Thermal correlation of the spin-½ XXZ model on the diamond lattice with two types of bond at T = 20

The infinite diamond lattice has sites A and B in each cell (x,y,z). With a bare letter meaning cell 0, the bonds of type 1 are the translates of A–B, A–B(−1,0,0) and A–B(0,−1,0); those of type 2 are the translates of A–B(0,0,−1). Each site has Pauli matrices X, Y, Z, and H is the sum of −XᵢXⱼ − YᵢYⱼ − 4 ZᵢZⱼ over bonds of type 1 and −(1/4) XᵢXⱼ − (1/4) YᵢYⱼ − ZᵢZⱼ over bonds of type 2. Bound ⟨Z₁Z₂⟩, where spin 1 is on A and spin 2 is on B, in any equilibrium state at temperature T = 20 that has all of H's symmetries.

Bounds are rounded outwards (lower ones down, upper ones up), unless marked "about". Gaps come from the printed numbers.

In equilibrium no local operator a can lower the free energy, which gives the energy–entropy balance ⟨a†[H,a]⟩/T ≥ ⟨a†a⟩ ln(⟨a†a⟩/⟨aa†⟩). The right side is convex, and so at least its tangent (1 + t)⟨a†a⟩ − c⟨aa†⟩ whenever c ≥ eᵗ.

Number the nearby sites 3 = B(−1,0,0), 4 = B(0,−1,0), 5 = B(0,0,−1), 6 = A(1,0,0), 7 = A(0,1,0), 8 = A(0,0,1). Then [H, X₁] = 2iZ₁Y₂ − 8iY₁Z₂ + 2iZ₁Y₃ − 8iY₁Z₃ + 2iZ₁Y₄ − 8iY₁Z₄ + (1/2)iZ₁Y₅ − 2iY₁Z₅ and [H, Z₁] = 2iY₁X₂ − 2iX₁Y₂ + 2iY₁X₃ − 2iX₁Y₃ + 2iY₁X₄ − 2iX₁Y₄ + (1/2)iY₁X₅ − (1/2)iX₁Y₅, and so on. Symmetry, with complex conjugation, reduces the averages needed below to m₁ = ⟨Z₁Z₂⟩, m₂ = ⟨X₁X₂⟩, m₃ = ⟨X₁X₅⟩, m₄ = ⟨Z₁Z₅⟩, m₅ = ⟨Z₂Z₃⟩, m₆ = ⟨Z₂Z₅⟩, m₇ = ⟨X₂X₃⟩ and m₈ = ⟨X₂X₅⟩. Each inequality is scaled to whole numbers.

For a lower bound:
a = X₁X₂ − Y₁Y₂ has ⟨a†a⟩ = 2 + 2m₁, ⟨aa†⟩ = 2 + 2m₁ and ⟨a†[H,a]⟩ = 64m₁ + 16m₂ + 2m₃ + 8m₄ + 64m₅ + 8m₆, and with t = 0, c = 1 gives 32m₁ + 8m₂ + m₃ + 4m₄ + 32m₅ + 4m₆ ≥ 0.
a = X₂ + X₁ + iY₁Z₂ + iZ₁Y₂ has ⟨a†a⟩ = 4 − 4m₁ + 8m₂, ⟨aa†⟩ = 4 + 4m₁ and ⟨a†[H,a]⟩ = −24 + 88m₁ − 16m₂ + 4m₃ + 8m₄ − 64m₅ − 8m₆ + 32m₇ + 4m₈, and with t = 1/4, c = 9/7 gives −37 + 509m₁ − 378m₂ + 7m₃ + 14m₄ − 112m₅ − 14m₆ + 56m₇ + 7m₈ ≥ 0.
a = X₂ − X₁ − iY₁Z₂ + iZ₁Y₂ has ⟨a†a⟩ = 4 − 4m₁ − 8m₂, ⟨aa†⟩ = 4 + 4m₁ and ⟨a†[H,a]⟩ = −40 + 104m₁ + 112m₂ + 4m₃ + 8m₄ − 64m₅ − 8m₆ − 32m₇ − 4m₈, and with t = −1/4, c = 11/14 gives −65 + 397m₁ + 406m₂ + 7m₃ + 14m₄ − 112m₅ − 14m₆ − 56m₇ − 7m₈ ≥ 0.
Added with weights 31, 5, 4, these make −445 + 5125m₁ − 18m₂ + 94m₃ + 250m₄ − 16m₅ − 2m₆ + 56m₇ + 7m₈ ≥ 0. As no m exceeds 1 in size, m₁ ≥ 2/5125, about 0.0004.

For an upper bound:
a = X₁X₂ + Y₁Y₂ has ⟨a†a⟩ = 2 − 2m₁, ⟨aa†⟩ = 2 − 2m₁ and ⟨a†[H,a]⟩ = 64m₁ + 16m₂ + 2m₃ + 8m₄ − 64m₅ − 8m₆, and with t = 0, c = 1 gives 32m₁ + 8m₂ + m₃ + 4m₄ − 32m₅ − 4m₆ ≥ 0.
a = X₂ + X₁ − iY₁Z₂ − iZ₁Y₂ has ⟨a†a⟩ = 4 + 4m₁, ⟨aa†⟩ = 4 − 4m₁ + 8m₂ and ⟨a†[H,a]⟩ = 24 + 88m₁ + 32m₂ + 4m₃ + 8m₄ + 64m₅ + 8m₆, and with t = 1, c = 11/4 gives 21 − 73m₁ + 118m₂ + m₃ + 2m₄ + 16m₅ + 2m₆ ≥ 0.
a = X₂ − X₁ + iY₁Z₂ − iZ₁Y₂ has ⟨a†a⟩ = 4 + 4m₁, ⟨aa†⟩ = 4 − 4m₁ − 8m₂ and ⟨a†[H,a]⟩ = 40 + 104m₁ + 32m₂ + 4m₃ + 8m₄ + 64m₅ + 8m₆, and with t = 1, c = 11/4 gives 25 − 69m₁ − 102m₂ + m₃ + 2m₄ + 16m₅ + 2m₆ ≥ 0.
The positive operator (1 − X₁X₅)(1 − Y₁Y₅) gives 1 − 2m₃ − m₄ ≥ 0.
Added with weights 9, 8, 10, 13, these make 431 − 986m₁ − 4m₂ + m₃ + 59m₄ ≥ 0. As no m exceeds 1 in size, m₁ ≤ 495/986, about 0.502.

Imposing this for every a on k connected sites, at 12 equally spaced t up to ±0.6875, with stationarity and positive density matrices on k + 1 sites, is a semidefinite program. Gaps are relative to a 14-site cluster's uncertified 0.19.
k | shapes of k sites | unknown averages | m₁ ≥ | m₁ ≤ | gap | time
1 | 1 | 4 | −0.240 | 1.000 | 653% | 0.1 s
2 | 2 | 8 | 0.084 | 0.474 | 205% | 0.3 s
3 | 2 | 89 | 0.125 | 0.366 | 127% | 2 s

At k = 3, the range is [−1.000, 1.000] without the balance inequalities, [0.124, 1.000] with only the negative t, [0.109, 0.368] with only the positive t, and [0.124, 0.402] with four t up to ±0.5625. Leaving out stationarity changes neither end by as much as 0.001. At other temperatures, with the t spaced to suit, it is [0.045, 0.056] at T = 80, [0.080, 0.125] at T = 40, [0.154, 0.959] at T = 10 and [0.158, 1.000] at T = 5.